Frustrating spins 1/2 on a triangular prism

All 6 sites have spin s = 1/2. H = Σ J Sᵢ·Sⱼ over 9 bonds:
J = 1 on 1–2, 2–3, 2–5, 3–6, 4–6, 5–6
J = x on 1–3, 1–4, 4–5
As x rises from 0, bound the first point x* at which the ground state's total spin changes.

Bounds are rounded outwards (lower ones down, upper ones up), and the intercepts and slopes of the states' lines are rounded up. Percentages come from the printed bounds.

Write H = A + xB. For x ≤ 0, Lieb–Mattis applies to the sublattices {1,3,4,5} and {2,6}, of spins 4×1/2 = 2 and 2×1/2 = 1, so S = 1. Let E be the lowest energy with S = 1, and F that of the other 3 sectors. Certified diagonalization (<0.1 s) gives, at x = 0:
S | multiplets | energy ≥ | slope ⟨B⟩ ≤
0 | 5 | −2.119 | −0.749
1 | 9 | −2.452 | 0.646
2 | 5 | −0.867 | 0.684
3 | 1 | 1.499 | 0.751

Split B into solvable pieces, with S(…) summing spins:
  0.5 S₁·S(3,4) ≥ −0.5×(1/2)×(1 + 1) = −0.5; likewise S₄·S(1,5)
  0.5 S₁·S₃ ≥ −0.5×(1/2)×(1/2 + 1) = −0.375; likewise S₄·S₅
Pairs in several pieces get their full J: 2×0.5 = 1 on 1–3, 1–4 (and pairs equivalent by symmetry). So B ≥ −2×0.5 − 2×0.375 = −1.75. By Weyl, F ≥ −2.119 − 1.75x while E's state at x = 0 gives E ≤ −2.451 + 0.646x, so x* ≥ 0.332/2.396 ≥ 0.138.

E and F are concave, so they lie above their chords and below their states' lines ⟨A⟩ + x⟨B⟩. The spin holds while one of E's lines is under F's chords, and has changed once one of F's lines is under E's chords. A coarse scan first finds the spin changed at x = 0.5, so start there.
x = 0.5: E ≥ −2.152 with line −2.416 + 0.531x, and F ≥ −2.559 (S = 0) with line −2.08 − 0.955x.
  −2.451 + 0.646x minus F's chord is −0.332 at 0 and 0.431 at 0.5, so x* ≥ 0.5×0.332/0.763 ≥ 0.217.
  −2.08 − 0.955x minus E's chord is 0.372 at 0 and −0.4055 at 0.5, so x* ≤ 0.5×0.372/0.7775 ≤ 0.240.
x = 0.23: E ≥ −2.3067 with line −2.4467 + 0.6096x, and F ≥ −2.3084 (S = 0) with line −2.1046 − 0.8857x.
  −2.4467 + 0.6096x minus F's chord is −0.3277 at 0 and 0.001908 at 0.23, so x* ≥ 0.23×0.3277/0.329608 ≥ 0.2286.
  −2.1046 − 0.8857x minus E's chord is 0.3474 at 0 and −0.001611 at 0.23, so x* ≤ 0.23×0.3474/0.349011 ≤ 0.2290.

So 0.2286 ≤ x* ≤ 0.2290. The width is 0.17% of the lower end, and Weyl's bound reached 60% of that end. To first order in x, S = 0 would cross at (−2.119 + 2.452)/(0.646 + 0.749) ≈ 0.239. Classical spins start to cant near 0.214. Further diagonalization finds a ground state with S = 0 at x = 0.23, 0.5, 1, 1.5, 2, 3, 5 and 10.